Bounds from closed walks for the mass-imbalanced Hubbard model on the simple cubic lattice at n = 1

Spin-½ electrons move on an infinite three-dimensional lattice. The bond vectors, in the lattice basis, are (1,0,0), (0,1,0), (0,0,1). Each site has six bonds.

  H = Σ_bonds [−t↑ T↑_ij − t↓ T↓_ij] + Σ_sites U d_i,

with T↑_ij = c†_i↑ c_j↑ + h.c., T↓_ij = c†_i↓ c_j↓ + h.c., n_i = n_i↑ + n_i↓ and d_i = n_i↑ n_i↓. Here t↑ = 1, t↓ = 0.6 and U = 3. There is n = 1 electron per site, with any magnetization, and e is the ground-state energy per site. What do closed walks prove about e and ⟨d⟩?

Bounds are rounded outwards (lower ones down, upper ones up). Gaps come from the printed bounds, as does the percentage after “at least”, which is rounded down.

The Langer–Mattis bound. The lattice is bipartite, so averaging over particle–hole conjugation makes every ⟨n_iσ⟩ = ½. Then b_iσ = (2n_i,−σ − 1)c_iσ has {b, b†} = 1 and ⟨{c, b†}⟩ = 0, so c and b obey Pauli's principle as two orbitals would. Since d = (c†b + b†c)/4 + n_σ/2, H is quadratic in them apart from U/4 per site, and a level ε of the spin-up hopping matrix gives the block [[ε, 15/32], [15/32, 0]] for spin up and 0.6 times that for spin down, with U shared in the ratio of the hoppings. Filling the negative levels gives
  e ≥ 0.75 − avg √(0.64ε² + 0.5625),
where avg is the mean over that matrix's spectrum. The Fermi sea of the mean hopping in a staggered magnetic field ±Δ has ⟨d_i⟩ = ¼ − m_i², m_i being its staggered shift of ⟨n_i↑⟩. With |U|m² ≥ 2Δm − Δ²/|U|,
  e ≤ 0.75 + Δ²/3 − avg √(0.64ε² + Δ²).

The band is ε = −2 cos k₁ − 2 cos k₂ − 2 cos k₃. Let w count the walks of j steps to each site. Then Σw², averaged over the start, is M_2j = avg ε^2j.
  From the origin, by j:
    1: 1 on (−1,0,0), (0,−1,0), (0,0,−1), (0,0,1), (0,1,0), (1,0,0). Σw² = 6.
    2: 6 on (0,0,0); 2 on (−1,−1,0), (−1,0,−1), (−1,0,1), (−1,1,0), (0,−1,−1), (0,−1,1), (0,1,−1), (0,1,1), (1,−1,0), (1,0,−1), (1,0,1), (1,1,0); 1 on (−2,0,0), (0,−2,0), (0,0,−2), (0,0,2), (0,2,0), (2,0,0). Σw² = 90.
    3: 15 on 6 sites; 6 on 8 sites; 3 on 24 sites; 1 on 6 sites. Σw² = 1860.
    4: 90 on (0,0,0); 48 on 12 sites; 28 on 6 sites; 12 on 24 sites; 6 on 12 sites; 4 on 24 sites; 1 on 6 sites. Σw² = 44730.
    5: 310 on 6 sites; 180 on 8 sites; 110 on 24 sites; 45 on 6 sites; 30 on 24 sites; 20 on 24 sites; 10 on 24 sites; 5 on 24 sites; 1 on 6 sites. Σw² = 1172556.
    6: 1860 on (0,0,0); 1200 on 12 sites; 795 on 6 sites; 480 on 24 sites; 300 on 12 sites; 210 on 24 sites; 90 on 8 sites; 66 on 6 sites; 60 on 48 sites; 30 on 24 sites; 20 on 12 sites; 15 on 24 sites; 6 on 24 sites; 1 on 6 sites. Σw² = 32496156.
So M_2 = 6, M_4 = 90, M_6 = 1860, M_8 = 44730, M_10 = 1172556 and M_12 = 32496156.

In x = ε², the square root has negative even derivatives and positive odd ones. So Gauss's quadrature overestimates its mean, and Radau's, with an extra node at x = 0, underestimates it.
  One Gauss node, at M_2: e ≥ 0.75 − √(0.64 × 6 + 0.5625) ≥ −1.3483.
  One Radau node, at M_4/M_2 = 15 with weight M_2²/M_4 = 0.4, and Δ = 1.1: 0.75 + 121/300 − (0.6) × 1.1 − (0.4)√(0.64 × 15 + 1.21) gives e ≤ −0.8218.
More nodes are zeros of the orthogonal polynomials P_(j+1) = εP_j − a_j P_(j−1), with a_j = 6, 9, 85/9, 77/9, 60849/6545, ≈8.9000. Numbers marked ≈ are rounded from exact fractions, which the later steps use. An equation with ≈ has rounded coefficients, and the nodes solve the exact one. Each sum is of weight × square root, and its bound is certified from unrounded values.
  Gauss, to M_6: 9x² − 220x + 510 = 0 at 2.59330 and 21.85114; 0.82310 × 1.49071 + 0.17690 × 3.81408 ≈ 1.90171, so e ≥ −1.1518.
  Radau, to M_8, Δ = 0.95: x² − 33x + 185 = 0 at 7.15923 and 25.84077; 0.41622 × 0.95000 + 0.48633 × 2.34188 + 0.09745 × 4.17619 ≈ 1.94131, so e ≤ −0.8904.
  Gauss, to M_10: x³ − 42.297x² + 412.26x − 526.83 ≈ 0 at 1.50080, 12.33279 and 28.46343; 0.67197 × 1.23410 + 0.26938 × 2.90783 + 0.05865 × 4.33349 ≈ 1.86675, so e ≥ −1.1168.
  Radau, to M_12, Δ = 0.89: x³ − 51.197x² + 705.96x − 2173.3 ≈ 0 at 4.31506, 16.67212 and 30.20984; 0.31532 × 0.89000 + 0.47988 × 1.88514 + 0.16676 × 3.38560 + 0.03804 × 4.48625 ≈ 1.92052, so e ≤ −0.9064.
Walks of 16 steps give −1.1064 ≤ e ≤ −0.9112, and of 24 steps give −1.1013 ≤ e ≤ −0.9134, and of 32 steps give −1.1005 ≤ e ≤ −0.9137, in 0.1 s. By Radau's rule the lower formula is at most −1.1001.

Anderson's bound instead spreads one cell of H − μN over equivalent terms of an operator h on the sites 001 010 011 012 021 111, numbered from 1, and takes its lowest level over all particle numbers. Sites are named by position, so 100 is the site at (1,0,0). The best weights, at μ = 1.5, round to
  h = −1.8(T↓_13 + T↓_23 + T↓_34 + T↓_35 + T↓_36)/5 − 3(T↑_13 + T↑_23 + T↑_34 + T↑_35 + T↑_36)/5 + 3 d_3 − 1.5 n_3.
With 0, 1, 2, … electrons the lowest levels are about 0.00, −2.29, −3.024, −3.024, −3.024, −3.024, −3.024, −3.024, −3.024, −3.024, −3.024, −2.29, 0.00. The proved minimum gives e ≥ −3.0239 + 1.5 = −1.5239.
Below, U varies, and the best bounds' gap is relative to |upper bound|.
U | Langer–Mattis | cluster | upper bound | gap
0.75 | −1.4462 | −1.9673 | −1.4017 | 3.2%
1.5 | −1.3097 | −1.8042 | −1.2238 | 7.0%
3 | −1.1005 | −1.5239 | −0.9137 | 20%
6 | −0.8246 | −1.1188 | −0.5656 | 46%
12 | −0.5339 | −0.6662 | −0.3084 | 73%
The cluster is better in no row. At large U the two formulas tend to −7.68/|U| and −3.84/|U|.

At U = 3, a Hartree–Fock state in a doubled cell (local spins up to 0.29, hardly any net spin, densities that differ by up to 0.09 on equivalent sites) improves the upper bound to −0.9169, so at least 1% of the gap between the two 32-step bounds lies on the upper side. Thus −1.1005 ≤ e ≤ −0.9169. The lower bound comes from walks of 32 steps, by a separate certificate that is not shown. Since e is concave in U with slope ⟨d⟩, the chord to U = 12 gives ⟨d⟩ ≥ (−0.5339 + 0.9169)/9 ≥ 0.042, and that to U = 0 gives ⟨d⟩ ≤ (−0.9169 + 1.6150)/3 ≤ 0.233. The bound −1.6150 at U = 0 is from the same Gauss rule. Uncertified, the 32-step lower bound's slope is 0.119, and the best trial state has 0.169.